Two-electron density-matrix bounds for the hydrazine radical cation (H₂NNH₂⁺), (11e, 10o)

The model geometry is planar D2h, with these bond lengths in Å: N1–N2 1.30; N1–H1, N1–H2, N2–H3, N2–H4 1.02. Angle: H1–N1–N2 120°. H is the Coulomb Hamiltonian of 11 electrons in the 10 natural orbitals of a ²B₂g CASSCF/def2-SVP solution, with 3 inner orbitals (2 ag, 1 b₁u) kept full. This finite model is defined by its integrals in double precision, and its lower bounds say nothing about the continuum.

Orbitals (D2h labels; main atomic weights):
1 (b₃u): π(N1–N2); N 2p 100%
2 (b₁u): σ(N–H); N 2s 47%, H 1s 31%
3 (ag): σ(N–H); H 1s 36%, N 2p 34%
4 (b₂u): σ(N–H); N 2p 71%, H 1s 27%
5 (b₃g): σ(N–H); N 2p 59%, H 1s 40%
6 (b₂g): π*(N1–N2); N 2p 99%
7 (ag): σ*(N–H); H 1s 56%, N 2s 25%
8 (b₃g): σ*(N–H); H 1s 57%, N 2p 39%
9 (b₁u): σ*(N–H); H 1s 64%, N 2s 20%
10 (b₂u): σ*(N–H); H 1s 65%, N 2p 23%, non-valence 12%

The determinant Φ with occupations |2222210000⟩ and unpaired spins up lies at −110.8363 hartree. E is H's lowest doublet eigenvalue, in millihartree (mEh) from there, and −E will be called the correlation energy. How closely does each positivity condition bound E, and what does it forbid?

Energy bounds are rounded outwards (lower ones down, upper ones up). The gaps and percentages that follow come from the printed numbers, and are rounded down where marked ≥.

⟨H⟩ is linear in the one- and two-electron density matrices (the moments), so its minimum under conditions that every state obeys is a lower bound, here certified in interval arithmetic. The minimizing moments are called the optimum. With annihilators a, occupations n = a†a and their total N, ⟨B†B⟩ ≥ 0 for any linear combination B of monomials aa (D), a†a† (Q) or a†a (G). For aaa (T1) or a†aa (T2), the three-electron terms cancel in ⟨B†B + BB†⟩ ≥ 0. With S_z = S = 1/2, the sum rules are ⟨X(N↑ − 6)⟩ = ⟨X(N↓ − 5)⟩ = ⟨XS₊⟩ = 0 for X = 1 or a†a. They fix 15 ↑↑, 30 ↑↓ and 10 ↓↓ electron pairs, and 6, 20 and 10 hole pairs. The 1,120 distinct moments fill blocks of these sizes.
operators | Ag | B₁g | B₂g | B₃g | Au | B₁u | B₂u | B₃u
D, Q, ΔS_z = 0 | 18 | 8 | 8 | 16 | 8 | 18 | 16 | 8
D, Q, ΔS_z = ±1 | 4 | 4 | 4 | 8 | 4 | 9 | 8 | 4
G, ΔS_z = 0 | 36 | 16 | 16 | 32 | 16 | 36 | 32 | 16
G, ΔS_z = ±1 | 18 | 8 | 8 | 16 | 8 | 18 | 16 | 8
T1, ΔS_z = ±1/2 | 66 | 48 | 45 | 66 | 48 | 66 | 66 | 45
T1, ΔS_z = ±3/2 | 16 | 16 | 12 | 16 | 16 | 16 | 16 | 12
T2, ΔS_z = ±1/2 | 218 | 144 | 145 | 218 | 144 | 218 | 218 | 145
T2, ΔS_z = ±3/2 | 66 | 48 | 45 | 66 | 48 | 66 | 66 | 45

H couples Φ by V = 150 mEh to a function with occupations |2221110101⟩ that lies Δ = 2698 above it, so those two alone reach about Δ/2 − √(V² + Δ²/4) = −8.3. Full CI (3,412 ²B₂g functions) gives a state Ψ with the leading weights |2222210000⟩ 0.958, |2221110101⟩ 0.0042, |2112211010⟩ 0.0030, |2212111100⟩ 0.0023, |1221220100⟩ 0.0021, |2122110110⟩ 0.0020 and occupations 1.992, 1.984, 1.982, 1.981, 1.978, 1.007, 0.020, 0.019, 0.019, 0.018. Ψ proves E ≤ −92.4933 and is numerically exact, so a lower bound's gap to that is its own slack. Among cheaper upper bounds, CISD (101 functions) gives −89.5, CISDT (509 functions) gives −89.8 and CISDTQ (1,463 functions) gives −92.458, with excitations counted by orbital occupations.

In the ladder, Pauli caps each spin orbital at one electron. An eigenvalue is the least value of a condition's mean square over B with coefficients of norm 1, and the last column has those below −10⁻⁵ of the next two conditions, at each optimum.
conditions | E ≥ | gap | gap over −E | seconds | eigenvalues
D | −12051 | 11958.5067 | 12929% | 1.5 | Q −4.5, G −25
D+Pauli | −8367 | 8274.5067 | 8946% | 1.3 | Q −1.0, G −8.5
DQ | −1317 | 1224.5067 | 1324% | 1.7 | G −3.4, T1 −0.50
DG | −104.45 | 11.9567 | 13% | 2.1 | Q −0.016, T1 −0.016
DQG | −99.09 | 6.5967 | 7.1% | 2.4 | T1 −0.0040, T2 −0.0082
DQG+T1 | −94.52 | 2.0267 | 2.2% | 5.8 | T2 −0.0025
DQG+T2 | −92.6362 | 0.1429 | 0.15% | 36 | –
DQG+T1+T2 | −92.6361 | 0.1428 | 0.15% | 40 | –

D alone lets orbital 2 [σ(N–H)] hold 5.01 electrons, and Pauli closes 31% of the D gap.

The D+Pauli optimum violates Q, for example on orbitals 1 [π(N1–N2)] and 6 [π*(N1–N2)]. For B = a†₁↑a†₆↑, B†B = (1−n₁↑)(1−n₆↑) = 1 − n₁↑ − n₆↑ + n₁↑n₆↑ has the rounded mean 0.000 in Ψ, but −0.992 in that optimum. In all, Q closes 85% of the D+Pauli gap. Imposing this inequality alone gains next to nothing. All of Q on these 2 orbitals gives E ≥ −8079, or 4.1% of the gain from Q.

The DQ optimum violates G, for example on orbitals 8, 9 [σ*(N–H)]. For B = a†₉↓a₈↓, B†B = n₈↓(1−n₉↓) = n₈↓ − n₈↓n₉↓ has the mean 0.009 in Ψ, but −0.921 in that optimum. In all, G closes 99.5% of the DQ gap. Imposing this inequality alone gains next to nothing. All of G on these 2 orbitals gains next to nothing.

The DG optimum violates Q, for example on orbitals 1 [π(N1–N2)], 5 [σ(N–H)], 6 [π*(N1–N2)] and 10 [σ*(N–H)]. Take B₁ = a†₅↓a†₁₀↑ and B₂ = a†₁↓a†₆↑.
rounded mean of | Ψ | DG
B₁†B₁ = (1−n₅↓)(1−n₁₀↑) = 1 − n₅↓ − n₁₀↑ + n₅↓n₁₀↑ | 0.0080 | 0.0074
B₂†B₂ = (1−n₁↓)(1−n₆↑) = 1 − n₁↓ − n₆↑ + n₁↓n₆↑ | 0.0003 | 0.0000
B₁†B₂ = a₁₀↑a₅↓a†₁↓a†₆↑ = a†₁↓a†₆↑a₁₀↑a₅↓ | 0.0000 | −0.0073
In the last column B₂ has a mean square of about zero, which by Cauchy–Schwarz leaves no room for such a cross term. For B = B₁ + B₂, ⟨B†B⟩ = 0.0074 + 0.0000 − 2×0.0073 = −0.0072, against 0.0083 in Ψ. In all, Q closes 45% of the DG gap. Imposing this 2×2 block alone gives E ≥ −104.42, or 0.6% of the gain from Q. All of Q on these 4 orbitals gives E ≥ −104.24, or 3.9% of that gain.

The DQG optimum violates T1, for example on orbitals 4, 5 [σ(N–H)] and 8 [σ*(N–H)]. For B = a₈↑a₅↑a₄↑ (braces are anticommutators), {B†, B} = n₄↑n₅↑n₈↑ + (1−n₄↑)(1−n₅↑)(1−n₈↑) = 1 − n₄↑ − n₅↑ − n₈↑ + n₄↑n₅↑ + n₄↑n₈↑ + n₅↑n₈↑ has the mean 0.0016 in Ψ, but −0.0017 in that optimum. In all, T1 closes 69% of the DQG gap. Imposing this inequality alone gains next to nothing. All of T1 on these 3 orbitals gains next to nothing.

The DQG optimum violates T2, for example on orbitals 1 [π(N1–N2)], 5 [σ(N–H)] and 6 [π*(N1–N2)]. For B = a†₅↑a₆↓a₁↓, {B†, B} = n₁↓(1−n₅↑)n₆↓ + (1−n₁↓)n₅↑(1−n₆↓) = n₅↑ − n₁↓n₅↑ + n₁↓n₆↓ − n₅↑n₆↓ has the mean 0.0005 in Ψ, but −0.0016 in that optimum. In all, T2 closes 98% of the DQG gap. Imposing this inequality alone gains next to nothing. All of T2 on these 3 orbitals gives E ≥ −99.07, or 0.3% of the gain from T2.

The DQG+T1 optimum violates T2, for example on orbitals 1 [π(N1–N2)], 2 [σ(N–H)], 6 [π*(N1–N2)] and 7 [σ*(N–H)]. Take B₁ = a†₁↑a₇↓a₆↓ and B₂ = a†₁↑a₂↓a₁↓.
rounded mean of | Ψ | DQG+T1
{B₁†, B₁} = (1−n₁↑)n₆↓n₇↓ + n₁↑(1−n₆↓)(1−n₇↓) = n₁↑ − n₁↑n₆↓ − n₁↑n₇↓ + n₆↓n₇↓ | 0.98269 | 0.98316
{B₂†, B₂} = (1−n₁↑)n₁↓n₂↓ + n₁↑(1−n₁↓)(1−n₂↓) | 0.00078 | 0.00040
{B₁†, B₂} = [(1−n₁↑) + n₁↑]a†₆↓a†₇↓a₂↓a₁↓ = a†₆↓a†₇↓a₂↓a₁↓ | −0.01826 | −0.02086
In the last column the cross term's size exceeds the Cauchy–Schwarz limit √(0.98316×0.00040) = 0.01983. For B = B₁ + 40B₂, ⟨B†B + BB†⟩ = 0.98316 + 1600×0.00040 − 80×0.02086 = −0.04564, against 0.76989 in Ψ. In all, T2 closes 93% of the DQG+T1 gap. Imposing this 2×2 block alone gains next to nothing. All of T2 on these 4 orbitals gains next to nothing.

The optima's moments, here and above, are uncertified. In this selection, n with no arrow counts both spins, and S is an orbital's spin.
rounded mean of | Ψ | DQG+T1+T2 | DQG+T1 | DQG | DQ
n₁ | 1.992 | 1.992 | 1.991 | 1.988 | 1.046
n₂ | 1.984 | 1.984 | 1.983 | 1.982 | 1.409
n₃ | 1.982 | 1.982 | 1.982 | 1.981 | 1.427
n₄ | 1.981 | 1.981 | 1.981 | 1.980 | 1.082
n₅ | 1.978 | 1.977 | 1.975 | 1.976 | 1.027
n₆ | 1.007 | 1.007 | 1.007 | 1.008 | 0.975
n₇ | 0.020 | 0.020 | 0.020 | 0.021 | 1.015
n₈ | 0.019 | 0.019 | 0.020 | 0.021 | 0.998
n₉ | 0.019 | 0.019 | 0.020 | 0.019 | 1.018
n₁₀ | 0.018 | 0.018 | 0.019 | 0.022 | 1.002
a†₈↑a†₈↓a₅↓a₅↑ | −0.038 | −0.038 | −0.037 | −0.031 | −0.415
a†₁₀↑a†₁₀↓a₄↓a₄↑ | −0.033 | −0.033 | −0.034 | −0.032 | −0.361
a†₁₀↑a†₁₀↓a₅↓a₅↑ | −0.032 | −0.032 | −0.034 | −0.042 | 0.401
S₄·S₅ | −0.004 | −0.004 | −0.002 | −0.004 | 0.545

So −92.6361 ≤ E ≤ −92.4933. CISD provably holds at least 89.5/99.09 ≥ 90.3% of the correlation energy by DQG, and 89.5/92.6361 ≥ 96.6% by DQG+T1+T2.